The mean radius and inner probability of an exciton in Haken's polaron potential, for l = 1

One particle moves in the 3D continuum with H = −½∇² + V, where V = −1/r − exp(−r/2)/(6r) − exp(−r)/(6r). Its lowest state with angular momentum l = 1 is ψ, with energy E₀. Enclose the mean radius ⟨r⟩ and the inner probability P that r < 5/2, using trial functions that are r exp(−κr) times a polynomial of n terms. Bounds are rounded outwards. Widths are taken from the printed bounds; other table entries, intermediate steps and diagnostics use unrounded values.

The bound τ is rounded up, except where it multiplies another number. The table's energies E are rounded up too.

The exponentials are at most 1, so V ≥ −4/(3r), and the second l = 1 level is at least that Coulomb problem's, β = −8/81.

Take the radial trial function φ = (1 + r/50)g, with g = r exp(−3r/5). Averages over the density g²r² are [rᵏ exp(−μr)] = (324/3125)(k + 4)!/(6/5 + μ)^(k + 5). Hφ = hg, with h = 4/(25r) − 41/250 − 9r/2500 + (−1/(6r) − 1/300) exp(−r/2) + (−1/(6r) − 1/300) exp(−r). The squared norm is 1 + 1/6 + 1/120 = 47/40, while [(1 + r/50)h] ≈ −0.161338 and [h²] ≈ 0.0222807. So E ≈ −0.13731, which before rounding leaves the variance σ² ≈ 0.00010856. By Temple and Eckart, φ's angle to ψ has tan θ ≤ τ = σ/(β − E) = 0.010419/0.038544 ≈ 0.27032.

A small angle alone does not bound an unbounded A. But expanding ⟨ψ|A|φ⟩ about either state shows that their means differ by at most τ(Δ + Δ_ψ), where Δ and Δ_ψ are the standard deviations of A in φ and ψ. For A = r, φ has ⟨A⟩ = 3635/846 ≈ 4.297 and ⟨A²⟩ = 28100/1269, so Δ = 1.919. The gap limits ψ's spread: Aψ's excited part has the energy ½⟨A′²⟩, so Δ_ψ² ≤ ⟨A′²⟩/(2(β − E)) ≤ 3.602². So ⟨A⟩ ≤ 4.297 + 0.2703×(1.919 + 3.602) ≈ 5.79. From below, A ≥ 0 is enough (Weinhold): ⟨A⟩ ≥ ⟨ψ|A|φ⟩²/4.297 ≥ (4.297 − 0.2703×1.919)²/(4.297(1 + τ²)) ≈ 3.095.

In φ, P = 1 − (62731/3760) exp(−3) ≈ 0.1694 = sin²(0.4241). A projector's angle changes by at most θ ≤ 0.2641, so P lies in [0.025, 0.404].

Each row takes the round κ with the least τ, in a range set by a numerical estimate of ⟨r⟩, with round coefficients up to n = 2 and Ritz vectors beyond, all evaluated in exact rationals. The times leave out the search:
n | κ | ms | E | σ | τ | ⟨r⟩ in φ | in ψ | P in φ | in ψ
1 | 3/5 | 0.7 | −0.136839 | 0.0113 | 0.297 | 4.167 | [2.88, 5.80] | 0.1847 | [0.024, 0.447]
2 | 3/5 | 1 | −0.137309 | 0.0104 | 0.271 | 4.297 | [3.09, 5.79] | 0.1694 | [0.025, 0.404]
3 | 2/3 | 3 | −0.137631 | 0.00169 | 0.0434 | 4.501 | [4.31, 4.75] | 0.1568 | [0.126, 0.190]
4 | no smaller τ found | – | – | – | – | – | – | – | –
6 | 3/4 | 8 | −0.137635 | 0.000475 | 0.0123 | 4.508 | [4.45, 4.58] | 0.1565 | [0.147, 0.166]
8 | 3/4 | 14 | −0.137636 | 7.69×10⁻⁵ | 0.00198 | 4.508 | [4.500, 4.520] | 0.1565 | [0.1550, 0.1580]
12 | 4/5 | 28 | −0.137636 | 2.89×10⁻⁶ | 7.43×10⁻⁵ | 4.50825 | [4.50794, 4.50868] | 0.15650 | [0.15644, 0.15656]

The last intervals are 0.016% and 0.077% of their middles wide. Finite differences (uncertified) give ⟨r⟩ = 4.508 and P = 0.1565, and the rest of the spectrum from −0.0587, so β keeps 49% of the gap. The worked φ's true tan θ is 0.057, against 0.28. For ⟨r⟩, the true Δ_ψ is 2.07, against the last row's bound of 3.59.